Order of two Bloch levels at X in a tetragonal lattice with space group P4₂/mmc

A particle in the infinite continuum has H = −∇² + V, with

V = −0.3 C₁ + 0.4 C₂ − 0.5 C₃
C₁ = cos x + cos y
C₂ = cos x cos z − cos y cos z
C₃ = cos x cos y

The coordinates are the phases bᵢ·r of the cell's reciprocal basis, so ∇² = ∂x² + ∂y² + 0.25∂z², with energies in units of ħ²b₁²/2m. Reciprocal vectors G = (h, j, l) have integer entries, and |G|² = h² + j² + 0.25l².

At Bloch vector k = (1/2, 0, 0), sector A is even under (x, y, z) → (x, y, −z), and odd under (−x, y, z) and (−x, −y, z). Sector B is even under (−x, y, z), (x, −y, z) and (x, y, −z). Bound their lowest levels, E_A and E_B, and Δ = E_B − E_A.

Bounds are rounded outwards (lower ones down, upper ones up). Percentages, and bounds on Δ for this V, come from the printed numbers.

Term by term V ≥ −(0.3×2 + 0.4×2 + 0.5×1) = −1.9, and subdividing the cell proves V ≥ v = −1.11.

Sector A has symmetrized waves of kinetic energy 0.25, 0.5, 1.25, …, of which eleven are needed.

function | kinetic energy t | mean square
f₁ = sin(x/2) | 0.25 | 1/2
f₂ = sin(x/2) cos z | 0.5 | 1/4
f₃ = sin(x/2) cos y | 1.25 | 1/4
f₄ = sin(x/2) cos 2z | 1.25 | 1/4
f₅ = sin(x/2) cos y cos z | 1.5 | 1/8
f₆ = sin(3x/2) | 2.25 | 1/2
f₇ = sin(x/2) cos y cos 2z | 2.25 | 1/8
f₈ = sin(3x/2) cos z | 2.5 | 1/4
f₉ = sin(3x/2) cos y | 3.25 | 1/4
f₁₀ = sin(3x/2) cos 2z | 3.25 | 1/4
f₁₁ = sin(3x/2) cos y cos z | 3.5 | 1/8

C₁f₁ = −(1/2) f₁ + f₃ + (1/2) f₆
C₂f₁ = −(1/2) f₂ − f₅ + (1/2) f₈
C₃f₁ = −(1/2) f₃ + (1/2) f₉
Vf₁ = 0.15 f₁ − 0.2 f₂ − 0.05 f₃ − 0.4 f₅ − 0.15 f₆ + 0.2 f₈ − 0.25 f₉
C₁f₂ = −(1/2) f₂ + f₅ + (1/2) f₈
C₂f₂ = −(1/4) f₁ − (1/2) f₃ − (1/4) f₄ + (1/4) f₆ − (1/2) f₇ + (1/4) f₁₀
C₃f₂ = −(1/2) f₅ + (1/2) f₁₁
Vf₂ = −0.1 f₁ + 0.15 f₂ − 0.2 f₃ − 0.1 f₄ − 0.05 f₅ + 0.1 f₆ − 0.2 f₇ − 0.15 f₈ + 0.1 f₁₀ − 0.25 f₁₁

So f₁ has energy θ = 0.25 + 0.15 = 0.4, and squared couplings (after normalization) w₂ = 0.2²/2 = 0.02, w₃ = 0.05²/2 = 0.00125, w₅ = 0.4²/4 = 0.04, w₆ = 0.15² = 0.0225, w₈ = 0.2²/2 = 0.02 and w₉ = 0.25²/2 = 0.03125. Orthogonal to f₁ and f₂, H ≥ t + v ≥ 1.25 − 1.11 = 0.14. So E = 0.01 is a lower bound if the Schur complement of H − E on f₁ and f₂ is nonnegative. Each other function lowers that by at most the product of its couplings over t + v − E, which leaves 1/2 × [[a, b], [b, c]], with
a = 0.39 − 0.00125/0.13 − 0.04/0.38 − 0.0225/1.13 − 0.02/1.38 − 0.03125/2.13 ≥ 0.226
c = 0.32 − 0.025/0.13 − 0.000625/0.38 − 0.02/1.13 − 0.01125/1.38 − 0.005/2.13 − 0.015625/2.38 ≥ 0.091
|b| = |−0.1 − 0.005/0.13 − 0.005/0.38 + 0.015/1.13 + 0.015/1.38| ≤ 0.128
As a > 0 and ac ≥ b², E_A ≥ 0.01. From above, f₁ + u f₂ has energy (0.4 − 0.2 u + 0.325 u²)/(1 + 0.5 u²), and u = 0.64 gives E_A ≤ 0.34.

Sector B starts at t = 0.25, 0.5, 1.25, …, of which eleven are needed.

function | t | mean square
g₁ = cos(x/2) | 0.25 | 1/2
g₂ = cos(x/2) cos z | 0.5 | 1/4
g₃ = cos(x/2) cos y | 1.25 | 1/4
g₄ = cos(x/2) cos y cos z | 1.5 | 1/8
g₅ = cos(3x/2) | 2.25 | 1/2
g₆ = cos(3x/2) cos z | 2.5 | 1/4
g₇ = cos(3x/2) cos y | 3.25 | 1/4
g₈ = cos(3x/2) cos y cos z | 3.5 | 1/8
g₉ = cos(x/2) cos 2y | 4.25 | 1/4
g₁₀ = cos(x/2) cos 2y cos z | 4.5 | 1/8
g₁₁ = cos(3x/2) cos 2y | 6.25 | 1/4

C₁g₁ = (1/2) g₁ + g₃ + (1/2) g₅
C₂g₁ = (1/2) g₂ − g₄ + (1/2) g₆
C₃g₁ = (1/2) g₃ + (1/2) g₇
Vg₁ = −0.15 g₁ + 0.2 g₂ − 0.55 g₃ − 0.4 g₄ − 0.15 g₅ + 0.2 g₆ − 0.25 g₇
C₁g₃ = (1/2) g₁ + (1/2) g₃ + (1/2) g₇ + (1/2) g₉
C₂g₃ = −(1/2) g₂ + (1/2) g₄ + (1/2) g₈ − (1/2) g₁₀
C₃g₃ = (1/4) g₁ + (1/4) g₅ + (1/4) g₉ + (1/4) g₁₁
Vg₃ = −0.275 g₁ − 0.2 g₂ − 0.15 g₃ + 0.2 g₄ − 0.125 g₅ − 0.15 g₇ + 0.2 g₈ − 0.275 g₉ − 0.2 g₁₀ − 0.125 g₁₁

Here θ = 0.25 − 0.15 = 0.1, and w₂ = 0.2²/2 = 0.02, w₃ = 0.55²/2 = 0.15125, w₄ = 0.4²/4 = 0.04, w₅ = 0.15² = 0.0225, w₆ = 0.2²/2 = 0.02 and w₇ = 0.25²/2 = 0.03125. Keeping g₁ and g₃, with E = −0.65 below 0.5 − 1.11:
a = 0.75 − 0.02/0.04 − 0.04/1.04 − 0.0225/1.79 − 0.02/2.04 − 0.03125/2.79 ≥ 0.1779
c = 0.875 − 0.02/0.04 − 0.01/1.04 − 0.015625/1.79 − 0.01125/2.79 − 0.01/3.04 − 0.0378125/3.79 − 0.01/4.04 − 0.0078125/5.79 ≥ 0.3355
|b| = |−0.275 + 0.02/0.04 + 0.02/1.04 − 0.01875/1.79 − 0.01875/2.79| ≤ 0.2271
As a > 0 and ac ≥ b², E_B ≥ −0.65. From above, g₁ + u g₃ has energy (0.1 − 0.55 u + 0.55 u²)/(1 + 0.5 u²), and u = 0.49 gives E_B ≤ −0.033.

So far −0.99 ≤ Δ ≤ −0.043, which already puts B lower. Now let P project on a sector's n functions of least kinetic energy, listed above or not. Ritz's upper bound ignores the rest. Schur's lower bound keeps the couplings to them, but lowers V to −1.11 among them. Aronszajn's lowers W = V + 1.11 ≥ 0 to WP(PWP)⁻¹PW, and also bounds the second level, which Temple's inequality needs.

sector | n | Ritz (upper) | Schur | Aronszajn | Temple | (upper − best lower)/splitting | time
A | 1 | 0.40 | −0.64 | −0.62 | no bound | 279% | 4 ms
A | 4 | 0.33 | 0.10 | 0.14 | −0.11 | 52% | 3 ms
A | 9 | 0.279 | 0.260 | 0.261 | 0.171 | 4.9% | 3 ms
A | 20 | 0.26717 | 0.26665 | 0.26667 | 0.25971 | 0.14% | 4 ms
A | 44 | 0.2667486 | 0.2667394 | 0.2667396 | 0.2665103 | 0.0025% | 6 ms
A | 99 | 0.26674033 | 0.26674032 | 0.26674032 | 0.26674019 | 2.7×10⁻⁶% | 16 ms
B | 1 | 0.10 | −0.66 | −0.62 | no bound | 197% | 4 ms
B | 4 | −0.047 | −0.142 | −0.127 | −1.832 | 22% | 4 ms
B | 9 | −0.081 | −0.107 | −0.104 | −0.349 | 6.3% | 5 ms
B | 20 | −0.09810 | −0.09912 | −0.09906 | −0.12056 | 0.26% | 5 ms
B | 44 | −0.098944 | −0.098959 | −0.098959 | −0.099489 | 0.0041% | 7 ms
B | 99 | −0.09895715 | −0.09895717 | −0.09895717 | −0.09895766 | 5.5×10⁻⁶% | 19 ms

Hence −0.36569750 ≤ Δ ≤ −0.36569747, and B is lower. Among all the levels at this k (uncertified), E_A is band 4 and E_B is band 1.

First-order perturbation theory gives Δ = −0.3. Second order gives 0.4 − 0.02/0.25 − 0.00125/1 − 0.04/1.25 − 0.0225/2 − 0.02/2.25 − 0.03125/3 ≈ 0.256 for A, which is provably too low, by about 2.9% of |Δ|. For B it gives 0.1 − 0.02/0.25 − 0.15125/1 − 0.04/1.25 − 0.0225/2 − 0.02/2.25 − 0.03125/3 ≈ −0.194, which is provably too low, by about 26% of |Δ|.

By Hellmann–Feynman, ⟨C⟩ is a level's slope in that term's amplitude. The means in the converged states are uncertified, and the last column is proved.

term | mean in f₁ | in state A | in g₁ | in state B | Δ without the term
C₁ | −1/2 | −0.17 | 1/2 | 1.01 | [−0.000001, 0.000001]
C₂ | 0 | −0.49 | 0 | −0.15 | [−0.442, −0.441]
C₃ | 0 | −0.09 | 0 | 0.26 | [−0.207, −0.206]